# A lower bound from local energies: 6 electrons in 5 orbitals of [HC≡C···H···CN]⁺ with H1 1.06 Å from C2 and 2.35 Å from C5

The reacting complex [HC≡C···H···CN]⁺, with H1 1.06 Å from C2 and 2.35 Å from C5, in a straight line. Bond lengths in Å: C2–C3 1.19. We keep 6 electrons in 5 atom-centred combinations of RHF/cc-pVDZ orbitals, and freeze the other 20. They are 1 = sp(C5), 2 = s(H1), 3 = sp(C2→H1), 4 = p(C2), 5 = p(C3). Only the Coulomb integrals (pp|qq) and the larger exchange integrals (pq|pq) are kept, and the mean field of the others is included in h.

H = Σ h_pq E_pq + ½ Σ (pq|rs) (E_pq E_rs − δ_qr E_ps), where E_pq = a†_p↑ a_q↑ + a†_p↓ a_q↓. It is defined by these rounded integrals, in units of 5 millihartree, with h_pq = h_qp and (pq|rs) = (qp|rs) = (rs|pq). Any others are zero.
h11 = −439, h22 = −448, h33 = −536, h44 = −475, h55 = −361, h12 = −16, h13 = 7, h23 = −89, h45 = −36
(11|11) = 132, (11|22) = 57, (11|33) = 39, (11|44) = 35, (11|55) = 25, (22|22) = 170, (22|33) = 106, (22|44) = 78, (22|55) = 43, (33|33) = 169, (33|44) = 127, (33|55) = 64, (44|44) = 128, (44|55) = 72, (55|55) = 128
(34|34) = 16

Proved bounds are rounded outwards, and the gaps between them come from the printed numbers. Means, estimates and other approximate numbers below are rounded one at a time, so a list of them can miss its exact total in the last digit, and one that shows as zero may just be small. The bounds and gains that are used to compare choices come from unrounded coefficients, so a proof with rounded ones can differ from them. Choices that are combined are tuned again together, so their gains do not simply add.

The aim is to bound the lowest energy E with three up and three down electrons from below, using only a guess at the sizes of the ground state's amplitudes.

## A trial state

For an upper bound use a Gutzwiller state ψ. Start from the determinant with these molecular orbitals, given as unnormalized combinations of orbitals 1 to 5:
two electrons in each of (10, 1, 0, 0, 0), (0, 7, 10, 0, 0) and (0, 0, 0, 1, 1)
Expand it in occupations of the original orbitals, and multiply each term by g_p for every doubly occupied p, with g = (0.8, 0.9, 0.8, 0.7, 0.7).
Let z1 be the number of electrons in orbital 1 minus one, m1 its up electrons minus its down electrons, and so on. Summing exactly over the determinants of ψ gives, after rounding,
⟨z⟩ ≈ (0.98, −0.23, 0.25, 0.00, 0.00)
⟨z²⟩ ≈ (0.98, 0.46, 0.46, 0.33, 0.33)
The off-diagonal elements of h contribute −242.92 to its energy and the rest of H −1737.68, both rounded up, so E ≤ −1980.60.

## One square for each pair of determinants

Choose any positive number u_I for each determinant I. If H connects I and J by the element t, take the vector v = u_J |I⟩ ± u_I |J⟩, with the sign of t. The nonnegative operator |t| v v†/(u_I u_J) has that same element, and has |t| u_J/u_I and |t| u_I/u_J on its diagonal. Subtracting one of these for every such pair leaves a diagonal operator, with the values
e_I = H_II − Σ_J |H_IJ| u_J/u_I, summed over J ≠ I.
So E is at least the lowest of these local energies, which is Barta's inequality. The off-diagonal elements of H are the h_pq, for an electron that moves between p and q, and the exchange integrals (pq|pq), for two opposite spins that change places or a pair that moves. Measure the local energies from −1780, the lowest H_II, and write a determinant by what each orbital holds.

Taking every u = 1 gives Gershgorin's bound.

The lowest local energies are those of these determinants, and of any with the same sum:
|2↑↓↓↑⟩: 0 − 2·89 − 2·36 − 16 − 7 = −273
|202↑↓⟩: 9 − 2·89 − 2·36 − 2·16 = −273
|2↑↓↑↓⟩: 16 − 2·89 − 2·36 − 2·16 − 7 = −273
So E ≥ −1780 − 273 = −2053. The mean local energy, weighted by u², is about −9.32.
That mean is the energy of u itself when the signs are ignored, so no choice of u can give a bound above it.

## Improving the guess

Raising u for a determinant raises its own local energy and lowers its neighbours'. So u should grow where the local energy is lowest. Take u to be a product of factors g^f, like a Jastrow factor, where each f is a simple function of the occupations. These are the families to try:
- each orbital's charge: z1, z2, z3, z4, z5
- Gutzwiller factors: z1², z2², z3², z4², z5²
- spins across the strong hops: m2 m3, m4 m5
- charges across the strong hops: z2 z3, z4 z5
- both ends of a strong hop charged: z2² z3², z4² z5²
- other pairs of charges: z1 z2, z2 z4, z2 z5, z3 z4, z3 z5
- other coupled spins: m1 m2, m1 m3, m3 m4
A family is promising if it accounts for much of the variation in the local energy. So each round shows the share of its variance, weighted by u², that a least-squares fit gains from the family. But the bound depends only on the lowest local energies, so a family helps only if it tells those determinants from their neighbours. The last column is the lowest local energy with that family added, when all the g are tuned to make it highest (computed, not proved). We take the best by that column, for up to four rounds. After each choice we tune the g with a preference for values near 1, round them, and then adjust them in steps of 0.01 to raise the bound. That preference, as well as the rounding, can leave the bound below the value in the table.

## Round 1

| family | share of the variance | lowest local energy |
| --- | --- | --- |
| each orbital's charge | 63% | −252.5 |
| Gutzwiller factors | 14% | −239.9 |
| spins across the strong hops | 15% | −262.0 |
| charges across the strong hops | 26% | −264.1 |
| both ends of a strong hop charged | 4% | −262.0 |
| other pairs of charges | 4% | −273.0 |
| other coupled spins | 1% | −259.5 |

Take Gutzwiller factors. Tuning, rounding and adjusting the g gives
u = 5.62^(z1²) · 0.82^(z2²) · 1.2^(z3²) · 0.96^(z4²) · 0.88^(z5²)

The lowest local energies are those of these determinants, and of any with the same sum, where the ratios are shown rounded:
|2↑↓↑↓⟩: 16 − 178·0.9840 − 72·0.8448 − 16·1.0000 − 16·0.1459 − 7·0.2135 ≈ −239.81
|20202⟩: 49 − 178·1.01626 − 72·1.18371 − 16·1.00000 − 32·0.21700 ≈ −240.07
|↑↓↑↓2⟩: 138 − 178·0.9840 − 32·4.6084 − 36·1.0909 − 16·1.0000 ≈ −239.89
So E ≥ −1780 − 240.07 = −2020.07. The mean local energy, weighted by u², is about 6.57.

## Round 2

| family | share of the variance | lowest local energy |
| --- | --- | --- |
| each orbital's charge | 69% | −216.9 |
| spins across the strong hops | 6% | −239.3 |
| charges across the strong hops | 34% | −232.1 |
| both ends of a strong hop charged | 3% | −239.3 |
| other pairs of charges | 15% | −208.6 |
| other coupled spins | 1% | −239.3 |

Take other pairs of charges. Tuning, rounding and adjusting the g gives
u = 4.16^(z1²) · 0.76^(z2²) · 1.1^(z3²) · 0.87^(z4²) · 0.79^(z5²) · 0.75^(z1 z2) · 1.42^(z2 z4) · 1.34^(z2 z5) · 1.55^(z3 z4) · 1.56^(z3 z5)

The lowest local energies are those of these determinants, and of any with the same sum, where the ratios are shown rounded:
|2↑↓↑↓⟩: 16 − 89·1.1147 − 89·0.6270 − 72·0.6873 − 16·1.0000 − 16·0.1827 − 7·0.2644 ≈ −209.27
|20202⟩: 49 − 178·0.84116 − 72·1.36420 − 32·0.22386 − 16·0.20379 ≈ −209.37
|↑↓↑2↓⟩: 116 − 16·5.9860 − 89·0.9125 − 89·0.7659 − 16·2.9686 − 36·0.9080 ≈ −209.34
So E ≥ −1780 − 209.38 = −1989.38. The mean local energy, weighted by u², is about 64.04.

## Round 3

| family | share of the variance | lowest local energy |
| --- | --- | --- |
| each orbital's charge | 47% | −205.4 |
| spins across the strong hops | 5% | −208.0 |
| charges across the strong hops | 47% | −205.5 |
| both ends of a strong hop charged | 5% | −207.9 |
| other coupled spins | 1% | −208.0 |

Take each orbital's charge. Tuning, rounding and adjusting the g gives
u = 2.18^(z1²) · 0.94^(z2²) · 0.89^(z3²) · 0.84^(z4²) · 0.82^(z5²) · 0.99^(z1 z2) · 1.63^(z2 z4) · 1.8^(z2 z5) · 1.41^(z3 z4) · 1.66^(z3 z5) · 2.67^(z1) · 0.64^(z2) · 0.84^(z3) · 0.84^(z4) · 0.84^(z5)

The lowest local energies are those of these determinants, and of any with the same sum, where the ratios are shown rounded:
|2↑↓↓↑⟩: 0 − 89·1.10913 − 89·0.63104 − 72·0.68880 − 16·0.10336 − 7·0.12844 ≈ −207.02
|2↑↓↑↓⟩: 16 − 89·1.10913 − 89·0.63104 − 72·0.68880 − 16·1.00000 − 16·0.10336 − 7·0.12844 ≈ −207.02
|↑↓202⟩: 135 − 16·7.8198 − 72·1.2332 − 89·0.7548 − 7·6.6132 − 16·0.5479 − 16·0.3629 ≈ −206.95
So E ≥ −1780 − 207.03 = −1987.03. The mean local energy, weighted by u², is about −144.87.

## Round 4

| family | share of the variance | lowest local energy |
| --- | --- | --- |
| spins across the strong hops | 48% | −205.4 |
| charges across the strong hops | 0% | −205.4 |
| both ends of a strong hop charged | 1% | −205.4 |
| other coupled spins | 12% | −205.4 |

None of these beats the previous table's best by more than 2 millihartree, so stop.

## Where the slack is

The bound is about 6.43 below the upper bound. In ψ the squares account for 3.42 of that, and local energies above the lowest for 3.00. Rounding accounts for the remaining 0.01. A perfect u would give about −1981.23 (computed, not proved), which is the lowest energy if every off-diagonal element of H is made negative. That is E itself, to these digits, so the fermions' signs cost nothing here.

## Result

So −1987.03 ≤ E ≤ −1980.60 is proved for this Hamiltonian. The window is 6.43 wide (about 32 millihartree). Diagonalizing in floating point gives E ≈ −1981.23, which isn't part of the proof.

# The same method for 6 electrons in 5 orbitals of [HC≡C···H···CN]⁺ with H1 1.28 Å from C2 and 1.29 Å from C5

The reacting complex [HC≡C···H···CN]⁺, with H1 1.28 Å from C2 and 1.29 Å from C5, in a straight line. Bond lengths in Å: C2–C3 1.19. We keep 6 electrons in 5 atom-centred combinations of RHF/cc-pVDZ orbitals, and freeze the other 20. They are 1 = s(H1), 2 = sp(C5→H1), 3 = sp(C2→H1), 4 = p(C2), 5 = p(C3). Only the Coulomb integrals (pp|qq) and the larger exchange integrals (pq|pq) are kept, and the mean field of the others is included in h.

H = Σ h_pq E_pq + ½ Σ (pq|rs) (E_pq E_rs − δ_qr E_ps), where E_pq = a†_p↑ a_q↑ + a†_p↓ a_q↓. It is defined by these rounded integrals, in units of 5 millihartree, with h_pq = h_qp and (pq|rs) = (qp|rs) = (rs|pq). Any others are zero.
h11 = −504, h22 = −468, h33 = −594, h44 = −534, h55 = −418, h12 = −75, h13 = −73, h23 = 16, h45 = −37
(11|11) = 182, (11|22) = 98, (11|33) = 97, (11|44) = 73, (11|55) = 42, (22|22) = 154, (22|33) = 55, (22|44) = 46, (22|55) = 31, (33|33) = 154, (33|44) = 123, (33|55) = 63, (44|44) = 130, (44|55) = 73, (55|55) = 129
(34|34) = 17

The aim is to bound the lowest energy E with three up and three down electrons from below, using only a guess at the sizes of the ground state's amplitudes.

## A trial state

For an upper bound use a Gutzwiller state ψ. Start from the determinant with these molecular orbitals, given as unnormalized combinations of orbitals 1 to 5:
two electrons in each of (9, 20, −1, 0, 0), (7, −2, 20, 0, 0) and (0, 0, 0, 17, 20)
Expand it in occupations of the original orbitals, and multiply each term by g_p for every doubly occupied p, with g = (0.95, 0.75, 0.8, 0.7, 0.7).
Summing exactly over the determinants of ψ gives, after rounding,
⟨z⟩ ≈ (−0.28, 0.57, 0.71, −0.11, 0.11)
⟨z²⟩ ≈ (0.50, 0.63, 0.74, 0.34, 0.34)
The off-diagonal elements of h contribute −279.45 to its energy and the rest of H −1910.40, both rounded up, so E ≤ −2189.85.

## One square for each pair of determinants

The off-diagonal elements of H are the h_pq, for an electron that moves between p and q, and the exchange integrals (pq|pq), for two opposite spins that change places or a pair that moves. Measure the local energies from −1966, the lowest H_II, and write a determinant by what each orbital holds.

Taking every u = 1 gives Gershgorin's bound.

The lowest local energies are those of these determinants, and of any with the same sum:
|022↑↓⟩: 0 − 2·75 − 2·73 − 2·37 = −370
|02202⟩: 39 − 2·75 − 2·73 − 2·37 − 17 = −348
|02220⟩: 74 − 2·75 − 2·73 − 2·37 = −296
So E ≥ −1966 − 370 = −2336. The mean local energy, weighted by u², is about −118.16.

## Improving the guess

Take u to be a product of factors g^f, like a Jastrow factor, where each f is a simple function of the occupations. These are the families to try:
- each orbital's charge: z1, z2, z3, z4, z5
- Gutzwiller factors: z1², z2², z3², z4², z5²
- spins across the strong hops: m1 m2, m1 m3, m4 m5
- charges across the strong hops: z1 z2, z1 z3, z4 z5
- both ends of a strong hop charged: z1² z2², z1² z3², z4² z5²
- other pairs of charges: z1 z4, z2 z3, z2 z4, z3 z4, z3 z5
- other coupled spins: m2 m3, m3 m4
The last column is the lowest local energy with that family added, when all the g are tuned to make it highest (computed, not proved).

## Round 1

| family | share of the variance | lowest local energy |
| --- | --- | --- |
| each orbital's charge | 33% | −297.7 |
| Gutzwiller factors | 20% | −325.1 |
| spins across the strong hops | 26% | −338.3 |
| charges across the strong hops | 38% | −315.4 |
| both ends of a strong hop charged | 8% | −315.3 |
| other pairs of charges | 37% | −290.4 |
| other coupled spins | 1% | −370.0 |

Take other pairs of charges. Tuning, rounding and adjusting the g gives
u = 1.37^(z2 z3)

The lowest local energies are those of these determinants, and of any with the same sum, where the ratios are shown rounded:
|022↑↓⟩: 0 − 296·0.72993 − 74·1.00000 ≈ −290.06
|↑↓2↑↓⟩: 30 − 163·1.0000 − 75·1.3700 − 75·0.7299 ≈ −290.49
|↑↓↓2↑⟩: 43 − 333·1.00 ≈ −290.00
So E ≥ −1966 − 290.5 = −2256.5. The mean local energy, weighted by u², is about −123.26.

## Round 2

| family | share of the variance | lowest local energy |
| --- | --- | --- |
| each orbital's charge | 25% | −285.8 |
| Gutzwiller factors | 16% | −242.2 |
| spins across the strong hops | 25% | −248.5 |
| charges across the strong hops | 11% | −260.0 |
| both ends of a strong hop charged | 3% | −262.2 |
| other coupled spins | 5% | −270.4 |

Take Gutzwiller factors. Tuning, rounding and adjusting the g gives
u = 0.95^(z1 z4) · 1.86^(z2 z3) · 1.06^(z2 z4) · 0.92^(z3 z4) · 1.13^(z3 z5) · 0.67^(z1²) · 1.31^(z2²) · 1.21^(z3²) · 0.91^(z4²) · 0.81^(z5²)

The lowest local energies are those of these determinants, and of any with the same sum, where the ratios are shown rounded:
|022↑↓⟩: 0 − 146·0.6632 − 150·0.6125 − 37·0.8114 − 37·0.6696 ≈ −243.50
|02↑↓2⟩: 70 − 150·1.13934 − 73·0.85925 − 37·1.25354 − 17·1.00000 − 16·1.04374 ≈ −243.71
|0↑22↓⟩: 71 − 146·1.27372 − 75·0.94211 − 37·1.03862 − 16·1.24739 ≈ −244.01
So E ≥ −1966 − 244.01 = −2210.01. The mean local energy, weighted by u², is about −118.59.

## Round 3

| family | share of the variance | lowest local energy |
| --- | --- | --- |
| each orbital's charge | 19% | −234.0 |
| spins across the strong hops | 17% | −233.0 |
| charges across the strong hops | 17% | −237.0 |
| both ends of a strong hop charged | 2% | −233.6 |
| other coupled spins | 2% | −234.7 |

Take spins across the strong hops. Tuning, rounding and adjusting the g gives
u = 0.9^(z1 z4) · 1.83^(z2 z3) · 0.84^(z3 z4) · 1.06^(z3 z5) · 0.84^(z1²) · 1.37^(z2²) · 1.21^(z3²) · 0.93^(z4²) · 0.88^(z5²) · 0.75^(m1 m2) · 0.94^(m1 m3) · 0.9^(m4 m5)

The lowest local energies are those of these determinants, and of any with the same sum, where the ratios are shown rounded:
|02202⟩: 39 − 150·0.7035 − 74·1.1954 − 146·0.5036 − 17·0.3281 ≈ −234.09
|02↑↓2⟩: 70 − 75·1.2326 − 75·1.0891 − 73·0.7426 − 37·1.1742 − 17·1.0000 − 16·0.9362 ≈ −233.76
|2↑↓↓↑⟩: 120 − 73·1.92063 − 75·1.73506 − 37·0.81840 − 32·0.90585 − 37·0.66290 ≈ −234.13
So E ≥ −1966 − 234.14 = −2200.14. The mean local energy, weighted by u², is about −121.70.

## Round 4

| family | share of the variance | lowest local energy |
| --- | --- | --- |
| each orbital's charge | 17% | −227.5 |
| charges across the strong hops | 14% | −230.6 |
| both ends of a strong hop charged | 0% | −233.0 |
| other coupled spins | 0% | −231.7 |

Take each orbital's charge. Tuning, rounding and adjusting the g gives
u = 1.43^(z1 z4) · 1.42^(z2 z3) · 1.52^(z2 z4) · 1.23^(z3 z4) · 0.95^(z3 z5) · 0.91^(z1²) · 0.93^(z2²) · 1.21^(z3²) · 1.15^(z4²) · 0.69^(z5²) · 1.01^(m1 m2) · 0.78^(m1 m3) · 0.89^(m4 m5) · 0.96^(z1) · 1.25^(z2) · 1.42^(z3) · 0.61^(z4) · 0.99^(z5)

The lowest local energies are those of these determinants, and of any with the same sum, where the ratios are shown rounded:
|022↑↓⟩: 0 − 150·0.633 − 146·0.554 − 37·0.833 − 37·0.599 ≈ −228.82
|↑↓↓2↑⟩: 43 − 73·1.1036 − 75·0.9228 − 73·0.6818 − 75·0.4817 − 37·0.9738 ≈ −228.70
|2↑↓↓↑⟩: 120 − 73·1.9473 − 75·1.7060 − 37·0.8015 − 37·0.6223 − 16·0.9002 − 16·0.6976 ≈ −228.35
So E ≥ −1966 − 228.82 = −2194.82. The mean local energy, weighted by u², is about −149.95.

## Where the slack is

The bound is about 4.97 below the upper bound. In ψ the squares account for 2.17 of that, and local energies above the lowest for 2.79. Rounding accounts for the remaining 0.01. A perfect u would give about −2190.64 (computed, not proved), which is the lowest energy if every off-diagonal element of H is made negative. The rest of the way to E is the price of ignoring the signs, which can't all be favourable around every loop of moves.

## Result

So −2194.82 ≤ E ≤ −2189.85 is proved for this Hamiltonian. The window is 4.97 wide (about 25 millihartree). Diagonalizing in floating point gives E ≈ −2190.62, which isn't part of the proof.

# The same method for 6 electrons in 5 orbitals of [HC≡C···H···CN]⁺ with H1 1.75 Å from C2 and 1.10 Å from C5

The reacting complex [HC≡C···H···CN]⁺, with H1 1.75 Å from C2 and 1.10 Å from C5, in a straight line. Bond lengths in Å: C2–C3 1.19. We keep 6 electrons in 5 atom-centred combinations of RHF/cc-pVDZ orbitals, and freeze the other 20. They are 1 = s(H1), 2 = sp(C5→H1), 3 = sp(C2), 4 = p(C2), 5 = p(C3). Only the Coulomb integrals (pp|qq) and the larger exchange integrals (pq|pq) are kept, and the mean field of the others is included in h.

H = Σ h_pq E_pq + ½ Σ (pq|rs) (E_pq E_rs − δ_qr E_ps), where E_pq = a†_p↑ a_q↑ + a†_p↓ a_q↓. It is defined by these rounded integrals, in units of 5 millihartree, with h_pq = h_qp and (pq|rs) = (qp|rs) = (rs|pq). Any others are zero.
h11 = −450, h22 = −420, h33 = −584, h44 = −533, h55 = −435, h12 = −92, h13 = −36, h23 = 11, h45 = −37
(11|11) = 175, (11|22) = 106, (11|33) = 75, (11|44) = 59, (11|55) = 36, (22|22) = 168, (22|33) = 49, (22|44) = 41, (22|55) = 28, (33|33) = 140, (33|44) = 119, (33|55) = 63, (44|44) = 131, (44|55) = 74, (55|55) = 130
(34|34) = 18

The aim is to bound the lowest energy E with three up and three down electrons from below, using only a guess at the sizes of the ground state's amplitudes.

## A trial state

For an upper bound use a Gutzwiller state ψ. Start from the determinant with these molecular orbitals, given as unnormalized combinations of orbitals 1 to 5:
two electrons in each of (7, 10, 0, 0, 0), (1, −1, 10, 0, 0) and (0, 0, 0, 3, 4)
Expand it in occupations of the original orbitals, and multiply each term by g_p for every doubly occupied p, with g = (0.95, 0.75, 0.8, 0.7, 0.7).
Summing exactly over the determinants of ψ gives, after rounding,
⟨z⟩ ≈ (−0.16, 0.21, 0.95, −0.19, 0.19)
⟨z²⟩ ≈ (0.44, 0.45, 0.95, 0.36, 0.36)
The off-diagonal elements of h contribute −263.88 to its energy and the rest of H −1888.37, both rounded up, so E ≤ −2152.25.

## One square for each pair of determinants

The off-diagonal elements of H are the h_pq, for an electron that moves between p and q, and the exchange integrals (pq|pq), for two opposite spins that change places or a pair that moves. Measure the local energies from −1928, the lowest H_II, and write a determinant by what each orbital holds.

Taking every u = 1 gives Gershgorin's bound.

The lowest local energies are those of these determinants, and of any with the same sum:
|↑↓2↑↓⟩: 0 − 2·92 − 2·37 − 36 − 11 = −305
|022↑↓⟩: 14 − 2·92 − 2·37 − 2·36 = −316
|02202⟩: 48 − 2·92 − 2·37 − 2·36 − 18 = −300
So E ≥ −1928 − 316 = −2244. The mean local energy, weighted by u², is about −81.04.

## Improving the guess

Take u to be a product of factors g^f, like a Jastrow factor, where each f is a simple function of the occupations. These are the families to try:
- each orbital's charge: z1, z2, z3, z4, z5
- Gutzwiller factors: z1², z2², z3², z4², z5²
- spins across the strong hops: m1 m2, m1 m3, m4 m5
- charges across the strong hops: z1 z2, z1 z3, z4 z5
- both ends of a strong hop charged: z1² z2², z1² z3², z4² z5²
- other pairs of charges: z1 z4, z2 z3, z2 z4, z3 z4, z3 z5
- other coupled spins: m2 m3, m3 m4
The last column is the lowest local energy with that family added, when all the g are tuned to make it highest (computed, not proved).

## Round 1

| family | share of the variance | lowest local energy |
| --- | --- | --- |
| each orbital's charge | 44% | −281.0 |
| Gutzwiller factors | 19% | −287.4 |
| spins across the strong hops | 21% | −301.7 |
| charges across the strong hops | 46% | −284.3 |
| both ends of a strong hop charged | 7% | −306.7 |
| other pairs of charges | 25% | −305.2 |
| other coupled spins | 0% | −316.0 |

Take each orbital's charge. Tuning, rounding and adjusting the g gives
u = 0.79^(z1) · 0.79^(z2) · 1.62^(z3) · 1.04^(z4) · 0.97^(z5)

The lowest local energies are those of these determinants, and of any with the same sum, where the ratios are shown rounded:
|↑↓2↑↓⟩: 0 − 184·1.00000 − 37·1.07216 − 37·0.93269 − 47·0.48765 ≈ −281.10
|↑↓↓2↑⟩: 29 − 184·1.0000 − 36·2.0506 − 37·0.9327 − 36·0.4877 ≈ −280.89
|↑↓↓↑2⟩: 52 − 202·1.0000 − 36·2.0506 − 37·1.0722 − 36·0.4877 ≈ −281.05
So E ≥ −1928 − 281.1 = −2209.1. The mean local energy, weighted by u², is about −113.53.

## Round 2

| family | share of the variance | lowest local energy |
| --- | --- | --- |
| Gutzwiller factors | 18% | −250.2 |
| spins across the strong hops | 32% | −248.6 |
| charges across the strong hops | 43% | −258.2 |
| both ends of a strong hop charged | 6% | −259.0 |
| other pairs of charges | 48% | −268.7 |
| other coupled spins | 0% | −271.2 |

Take spins across the strong hops. Tuning, rounding and adjusting the g gives
u = 0.69^(z1) · 0.85^(z2) · 1.4^(z3) · 0.95^(z4) · 1.3^(z5) · 0.9^(m1 m2) · 0.9^(m1 m3) · 0.74^(m4 m5)

The lowest local energies are those of these determinants, and of any with the same sum, where the ratios are shown rounded:
|↑↓2↑↓⟩: 0 − 92·1.1087 − 92·0.7306 − 37·1.0126 − 37·0.5408 − 36·0.4436 − 11·0.6071 ≈ −249.34
|02220⟩: 93 − 184·0.90196 − 74·1.84922 − 72·0.54762 ≈ −249.23
|20022⟩: 204 − 184·1.36876 − 72·2.25443 − 18·2.17175 ≈ −249.26
So E ≥ −1928 − 249.34 = −2177.34. The mean local energy, weighted by u², is about −137.94.

## Round 3

| family | share of the variance | lowest local energy |
| --- | --- | --- |
| Gutzwiller factors | 4% | −237.7 |
| charges across the strong hops | 53% | −230.6 |
| both ends of a strong hop charged | 3% | −232.9 |
| other pairs of charges | 44% | −227.8 |
| other coupled spins | 0% | −240.4 |

Take other pairs of charges. Tuning, rounding and adjusting the g gives
u = 0.63^(z1) · 0.67^(z2) · 2.27^(z3) · 0.9^(z4) · 1.16^(z5) · 0.85^(m1 m2) · 0.89^(m1 m3) · 0.72^(m4 m5) · 1.16^(z1 z4) · 1.21^(z2 z3) · 1.2^(z2 z4) · 0.66^(z3 z4) · 0.69^(z3 z5)

The lowest local energies are those of these determinants, and of any with the same sum, where the ratios are shown rounded:
|↑↓2↑↓⟩: 0 − 92·1.0938 − 92·0.6605 − 37·0.9702 − 37·0.5343 − 36·0.2359 − 11·0.2819 ≈ −228.66
|02↑2↓⟩: 51 − 92·1.20153 − 92·0.95173 − 37·1.24593 − 11·1.86343 − 36·0.40313 ≈ −228.21
|2↑↓02⟩: 196 − 36·5.1408 − 92·1.1551 − 74·1.2500 − 11·3.5128 − 11·0.1944 ≈ −228.62
So E ≥ −1928 − 228.66 = −2156.66. The mean local energy, weighted by u², is about −157.78.

## Round 4

| family | share of the variance | lowest local energy |
| --- | --- | --- |
| Gutzwiller factors | 29% | −225.5 |
| charges across the strong hops | 24% | −225.5 |
| both ends of a strong hop charged | 6% | −226.3 |
| other coupled spins | 0% | −226.6 |

Take Gutzwiller factors. Tuning, rounding and adjusting the g gives
u = 0.72^(z1) · 0.81^(z2) · 2.27^(z3) · 0.69^(z4) · 1.08^(z5) · 0.66^(m1 m2) · 0.92^(m1 m3) · 0.89^(m4 m5) · 1.31^(z1 z4) · 1.14^(z2 z3) · 1.36^(z2 z4) · 0.89^(z3 z4) · 0.76^(z3 z5) · 1.15^(z1²) · 1.12^(z2²) · 1.1^(z3²) · 1.1^(z4²) · 0.72^(z5²)

The lowest local energies are those of these determinants, and of any with the same sum, where the ratios are shown rounded:
|↑↓202⟩: 24 − 92·1.05015 − 74·1.06142 − 92·0.68813 − 36·0.19564 − 18·0.15996 − 11·0.22443 ≈ −226.86
|↑↓↓2↑⟩: 29 − 92·0.9134 − 92·0.6696 − 36·1.6453 − 37·1.0245 − 36·0.3586 ≈ −226.68
|02202⟩: 48 − 184·0.95225 − 74·1.10193 − 72·0.21371 − 18·0.13266 ≈ −226.53
So E ≥ −1928 − 226.86 = −2154.86. The mean local energy, weighted by u², is about −160.39.

## Where the slack is

The bound is about 2.61 below the upper bound. In ψ the squares account for 1.27 of that, and local energies above the lowest for 1.33. Rounding accounts for the remaining 0.01. A perfect u would give about −2152.88 (computed, not proved), which is the lowest energy if every off-diagonal element of H is made negative. The rest of the way to E is the price of ignoring the signs, which can't all be favourable around every loop of moves.

## Result

So −2154.86 ≤ E ≤ −2152.25 is proved for this Hamiltonian. The window is 2.61 wide (about 13 millihartree). Diagonalizing in floating point gives E ≈ −2152.86, which isn't part of the proof.